Delsarte–Yudin bounds for 78 particles on the sphere S² with the Riesz repulsion 1/r⁴

N = 78 classical particles lie on the unit sphere in ℝ³, and r is the chord between two. The energy E sums 1/r⁴ over all 3003 pairs, and E₀ is its minimum.

Bounds are rounded outwards (lower ones down, upper ones up). Gaps come from the printed bounds, and shares of the gap are rounded so that they add up.

With t = x·y = 1 − r²/2, a pair has f(t) = 1/(2 − 2t)². The zonal polynomials of S² are P₁ = t, P₂ = (3t² − 1)/2, P₃ = (5t³ − 3t)/2, P₄ = (35t⁴ − 30t² + 3)/8, P₅ = (63t⁵ − 70t³ + 15t)/8, P₆ = (231t⁶ − 315t⁴ + 105t² − 5)/16, … By the addition theorem, each structure factor S_k = 1 + (1/39) Σ_pairs P_k(t) is a sum of squares. For h = Σ c_k P_k,
E = 3042 c₀ − 39 h(1) + Σ_pairs (f − h) + 39 Σ_(k≥1) c_k S_k,
so E₀ ≥ 3042 c₀ − 39 h(1) if h ≤ f and c₁, c₂, … ≥ 0.

Where should h touch f? The uniform moments are ⟨t^j⟩ = 0, 1/3, 0, 1/5, 0, 1/7, 0, 1/9, 0, … If S₁ to S_m vanished, a particle's 77 partners would have Σ t^j = 78⟨t^j⟩ − 1 = −1, 25, −1, 73/5, −1, 71/7, −1, 23/3, −1, … up to j = m. Rule m, the Gauss or Radau quadrature for these sums, puts w partners at each root t of a polynomial. As f's derivatives are nonnegative, its Hermite interpolant there is an h ≤ f. Each has c_k ≥ 0, and proves E₀ ≥ 39 Σ w f. The last column is the rule's own 1 + Σ w P_(m+1)(t), which no real configuration can make negative. The table skips some m, and its entries are calculated from the unrounded t and w.
m | polynomial | t (w) | f(t) | lower bound | S_(m+1)
1 | 77t + 1 | −0.013 (77) | 0.2436 | 731 | −37
2 | (t + 1)(19t − 6) | −1 (19.24), 6/19 (57.76) | 0.06250, 0.5340 | 1249 | −41
3 | 37t² + t − 12 | −0.583 (38.46), 0.556 (38.54) | 0.09974, 1.269 | 2056 | −28
4 | (t + 1)(30t² − 11t − 6) | −1 (8.54), −3/10 (39.41), 2/3 (29.05) | 0.06250, 0.1479, 2.250 | 2797 | −30
5 | 115t³ + 5t² − 67t − 1 | −0.778 (21.34), −0.015 (34.16), 0.749 (21.5) | 0.07908, 0.2427, 3.981 | 3727 | −23
7 | 1085t⁴ + 70t³ − 900t² − 30t + 87 | −0.864 (13.33), −0.351 (25), 0.318 (25.03), 0.833 (13.63) | 0.07199, 0.1369, 0.5368, 8.928 | 5440 | −19
11 | 1617t⁶ + 231t⁵ − 2100t⁴ − 210t³ + 665t² + 35t − 30 | −0.934 (6.5), −0.670 (13.69), −0.259 (17.77), 0.206 (17.81), 0.620 (13.89), 0.895 (7.34) | 0.06682, 0.08959, 0.1577, 0.3964, 1.731, 22.78 | 7912 | −13
14 | degree 8 | −1 (1.14), −0.895 (6.75), …, 0.391 (13.28), 0.696 (10.25), 0.907 (6.03) | 0.06250, 0.06962, …, 0.6745, 2.708, 28.82 | 8501 | −5.0
15 | degree 8 | −0.966 (3.36), −0.826 (7.5), …, 0.409 (12.61), 0.701 (9.93), 0.907 (5.97) | 0.06466, 0.07498, …, 0.7165, 2.804, 29.16 | 8526 | 3.6
At m = 16, the rule has a root outside (−1, 1). Rule 15 has S₁₇ = 17, S₁₈ = −2.9, S₁₉ = −6.1, S₂₀ = 2.0, S₂₁ = −1.4.

For an explicit h of degree 5, round the nodes to −0.8, −0.8, 0, 0, 0.7, 0.7 (doubled where h is tangent). Calculated unrounded and shown to 5 decimals, f's divided differences are
order 0: 0.07716, 0.07716, 0.25, 0.25, 2.77778, 2.77778
order 1: 0.08573, 0.21605, 0.5, 3.61111, 18.51852
order 2: 0.16289, 0.35494, 4.44444, 21.2963
order 3: 0.24005, 2.72634, 24.07407
order 4: 1.65752, 14.23182
order 5: 8.38287
h = 0.07716 + 0.08573(t + 0.8) + 0.16289(t + 0.8)² + 0.24005(t + 0.8)²t + 1.65752(t + 0.8)²t² + 8.38287(t + 0.8)²t²(t − 0.7)
= 0.25 + 0.5t − 2.14773t² − 1.13169t³ + 9.2021t⁴ + 8.38287t⁵
= 1.37451 + 3.41365 P₁ + 3.82653 P₂ + 3.27304 P₃ + 2.10334 P₄ + 1.06449 P₅.
Here f − h = (t + 0.8)²t²(t − 0.7)² f⁽⁶⁾(ξ)/720 ≥ 0, h(1) = 15.05556 and E₀ ≥ 3594.

Rule 15 violates S₁₈ ≥ 0. Linear programs go further, with h ≤ f proved in interval arithmetic.
degree | k > 15 held at S_k ≈ 0 | nearest shells t (w) with w ≥ 0.01, uncertified | lower bound | next S_k ≤ −0.002 (k ≤ 40) | seconds
18 | 18 | 0.41 (12.57), 0.702 (9.91), 0.907 (5.96) | 8527 | S₁₉ = −8.8 | 0.09
19 | 18, 19 | 0.415 (12.27), 0.703 (9.84), 0.908 (5.95) | 8531 | S₂₀ = −7.2 | 0.1
20 | 18, 19, 20 | 0.424 (11.71), 0.704 (9.74), 0.908 (5.94) | 8535 | S₂₁ = −9.5 | 0.1
21 | 18, 19, 20, 21 | 0.446 (9.76), 0.706 (9.53), 0.908 (5.92) | 8540 | S₂₂ = −8.5 | 0.1
40 | 18, 19, 20, 21, 22, 23, 24, 25, 26, 27, 30, 31, 35, 36, 37, 38, 39 | 0.652 (5.43), 0.735 (5.3), 0.908 (5.81) | 8565.0 | – | 0.3

The best of 1000 numerical descents has, numerically, the point group Th, 5 kinds of site (24 + 24 + 12 + 12 + 6) and the Delaunay coordinations 5 (×12), 6 (×66), with t from −1 to 0.918. Its verified energy gives 8565.0 ≤ E₀ ≤ 8661.2. Relative to the upper bound, the gap is 92% at degree 1, 86% at 2, 76% at 3, 68% at 4, 57% at 5, 37% at 7, 8.7% at 11, 1.8% at 14, 1.6% at 15, 1.5% at 18, 1.5% at 19, 1.5% at 20, 1.4% at 21 and 1.1% at 40.

Of the remaining gap of 96.2, Σ (f − h) supplies 50.4% (all shares are uncertified, and from unrounded values). Here the trial's pairs are assigned to the relaxed optimum's nearest shell in t, for the first 7 of 17:
r | partners, relaxed | partners, trial | share of gap
0.428 | 5.81 | 5.85 | 47.3%
0.728 | 5.30 | 5.85 | 2.4%
0.835 | 5.43 | 5.08 | 0.4%
1.078 | 9.22 | 10.15 | 0.2%
1.199 | 4.71 | 3.69 | under 0.1%
1.328 | 1.47 | 2 | under 0.1%
1.391 | 9.65 | 8.31 | under 0.1%
The S_k supply 49.6%, with 20.1% from those that the next table leaves out. Forbidding P_k at degree 40 adds the last column to the relative gap. A 0 means zero within the solvers' tolerance.
k | c_k | relaxed S_k | trial S_k | share of gap | loss
1 | 15.6 | 0 | 0 | 0% | 95%
2 | 22.7 | 0 | 0 | 0% | 88%
12 | 3.85 | 0 | 0.079 | 12.4% | 6.4%
13 | 2.04 | 0 | 0 | 0% | 3.4%
14 | 0.870 | 0 | 0.22 | 7.7% | 1.1%
15 | 0.239 | 0 | 0 | 0% | 0.19%
16 | 0 | 9.4 | 11 | 0% | 0
17 | 0 | 4.5 | 0 | 0% | 0
18 | 0.111 | 0 | 2.1 | 9.4% | 0.17%

No slack term can exceed the gap, so a ground state has every r ≥ 0.26 (by interval bounds on the last f − h; the trial's least is 0.405) and S₁ ≤ 96.2/(39c₁) ≤ 0.16, or |Σx| ≤ 3.6.